The ground state's angular momentum in a quantum ring in a non-uniform field

The Hamiltonian H = (−i∇ − A)² + 4r² acts on the continuum ring 1/3 < r < 1, with ψ = 0 at r = 1/3 and ψ = 0 at r = 1. The field is B = 8 − 8r², in the hole too, plus a line of 2/3 flux quanta at the centre, so A_φ = (2/3)/r + 4r − 2r³. Which angular factor e^(imφ) has the lowest level E, and what is E?

Bounds are rounded outwards (lower ones down, upper ones up). Gaps come from the printed numbers.

The enclosed flux is Φ = 2/3 + 4r² − 2r⁴ quanta, and sector m has the potential (m − Φ)²/r² + 4r². Since 88/81 ≤ Φ ≤ 8/3, any m < 1 or m > 3 has a higher potential everywhere than the nearer of those two, and can't be lowest. Put r = 1/3 + (2/3)x and call the radial function f(x). For f > 0 obeying the boundary conditions, a sector's lowest level lies within the range of Hf/f (Barta). When its numerator and denominator are expanded in x^j(1 − x)^(n − j), with n the larger degree, Hf/f is a weighted mean of the ratios of their coefficients. Numerical solutions suggest separating the sectors at 24.9.

m = 2: Hf = [−(6561 + 26244x + 26244x²)f″ − (13122 + 26244x)f′ + (23200 − 65408x + 39808x² + 177664x³ + 11008x⁴ − 81920x⁵ − 8192x⁶ + 16384x⁷ + 4096x⁸)f]/(2916 + 11664x + 11664x²).
  f = x(1 − x)(11 + x² − 25x³ + 35x⁴ − 21x⁵ + 5x⁶), f′ = 11 − 22x + 3x² − 104x³ + 300x⁴ − 336x⁵ + 182x⁶ − 40x⁷,
  Hf/f = (396601 + 1411726x + 2723724x² − 3597080x³ − 1963330x⁴ + 6334220x⁵ − 5017968x⁶ + 2439168x⁷ − 530880x⁸ − 994432x⁹ + 541568x¹⁰ + 116736x¹¹ − 120832x¹² − 2048x¹³ + 10240x¹⁴)/(16038 + 64152x + 65610x² − 30618x³ − 88938x⁴ + 27702x⁵ + 88938x⁶ − 93312x⁷ + 29160x⁸).
The ratios are 396601/16038 ≈ 24.73, 6964140/288684 ≈ 24.12, 57166853/2359044 ≈ 24.23, 283565000/11598390 ≈ 24.45, 938985811/38306034 ≈ 24.51, 2191460092/89865288 ≈ 24.39, 3726249507/154486764 ≈ 24.12, 4708537200/197929332 ≈ 23.79, 4464200007/190241298 ≈ 23.47, 3175614180/136763316 ≈ 23.22, 1675120419/72506340 ≈ 23.10, 636378120/27519750 ≈ 23.12, 164104461/7072758 ≈ 23.20, 25442100/1102248 ≈ 23.08, 1747413/78732 ≈ 22.19, all below 24.9.

m = 1: Hf = [−(6561 + 26244x + 26244x²)f″ − (13122 + 26244x)f′ + (1492 + 17536x + 102016x² + 136192x³ − 9728x⁴ − 81920x⁵ − 8192x⁶ + 16384x⁷ + 4096x⁸)f]/(2916 + 11664x + 11664x²).
  f = x(1 − x)(17 − 12x² + 4x³), f′ = 17 − 34x − 36x² + 64x³ − 20x⁴,
  Hf/f = (347513 + 1137410x + 862118x² − 128400x³ − 329856x⁴ − 654720x⁵ + 130560x⁶ + 305664x⁷ − 39936x⁸ − 57344x⁹ + 4096x¹⁰ + 4096x¹¹)/(12393 + 49572x + 40824x² − 32076x³ − 23328x⁴ + 11664x⁵).
The ratios are 347513/12393 ≈ 28.04, 4960053/185895 ≈ 26.68, 31349433/1218159 ≈ 25.74, 116153757/4610925 ≈ 25.19, 280847682/11228058 ≈ 25.01, 465266106/18515142 ≈ 25.13, 537890058/21145374 ≈ 25.44, 432766962/16756794 ≈ 25.83, 236905317/9043245 ≈ 26.20, 83952369/3168963 ≈ 26.49, 17336349/649539 ≈ 26.69, 1581201/59049 ≈ 26.78, all above 24.9.

m = 3: Hf = [−(6561 + 26244x + 26244x²)f″ − (13122 + 26244x)f′ + (97396 − 148352x − 22400x² + 219136x³ + 31744x⁴ − 81920x⁵ − 8192x⁶ + 16384x⁷ + 4096x⁸)f]/(2916 + 11664x + 11664x²).
  f = x(1 − x)(9 + 14x² − 41x³ + 33x⁴ − 9x⁵), f′ = 9 − 18x + 42x² − 220x³ + 370x⁴ − 252x⁵ + 63x⁶,
  Hf/f = (398916 + 552762x + 5396746x² − 3400536x³ − 4045905x⁴ + 4525224x⁵ − 4008960x⁶ + 2566080x⁷ + 1178112x⁸ − 1211904x⁹ − 73728x¹⁰ + 223232x¹¹ − 6144x¹² − 18432x¹³)/(13122 + 52488x + 72900x² + 21870x³ − 109350x⁴ − 59778x⁵ + 139968x⁶ − 52488x⁷).
The ratios are 398916/13122 ≈ 30.40, 5738670/223074 ≈ 25.73, 43145338/1726272 ≈ 24.99, 206535938/8040870 ≈ 25.69, 665602345/25048440 ≈ 26.57, 1492573131/54838296 ≈ 27.22, 2381729472/86494392 ≈ 27.54, 2735829648/99356868 ≈ 27.54, 2263568922/83148282 ≈ 27.22, 1335493656/50162490 ≈ 26.62, 549520686/21269304 ≈ 25.84, 151263126/6022998 ≈ 25.11, 25562385/1023516 ≈ 24.98, 2075463/78732 ≈ 26.36, all above 24.9.

So the ground state has m = 2. Polynomials fitted to flatten Hf/f about the numerical energies, checked exactly, for it and for m = 1, which lies about 1.96 higher:
degree | E ≥ | E ≤ | m = 1 level ≥ | ≤ | E's gap/splitting | seconds
4 | 22 | 34 | 22 | 36 | 6.1 | 0.01
6 | 21.9 | 26.1 | 25.0 | 26.5 | 2.1 | 0.02
8 | 23.56 | 23.93 | 25.669 | 25.723 | 0.19 | 0.03
11 | 23.727 | 23.744 | 25.6930 | 25.6954 | 0.0087 | 0.04
15 | 23.73552 | 23.73569 | 25.694212 | 25.694230 | 8.7e-5 | 0.06
20 | 23.73560487 | 23.73560528 | 25.694220829 | 25.694220863 | 2.1e-7 | 0.09

The candidate sectors' lowest levels are about 25.694 (m = 1), 23.736 (m = 2) and 26.675 (m = 3). The commutator bound H ≥ B + 4r² gives only 4.

The lowest sector as B is scaled, with the flux line fixed:
factor | m | lower | upper
0.3 | 1 | 23.4345 | 23.4346
0.55 | 1 | 23.7851 | 23.7852
0.85 | 2 | 23.8367 | 23.8368
1 | 2 | 23.7356 | 23.7357
1.1 | 2 | 23.7686 | 23.7687
So E is lower at factor 1 than at 0.85, although the field is stronger.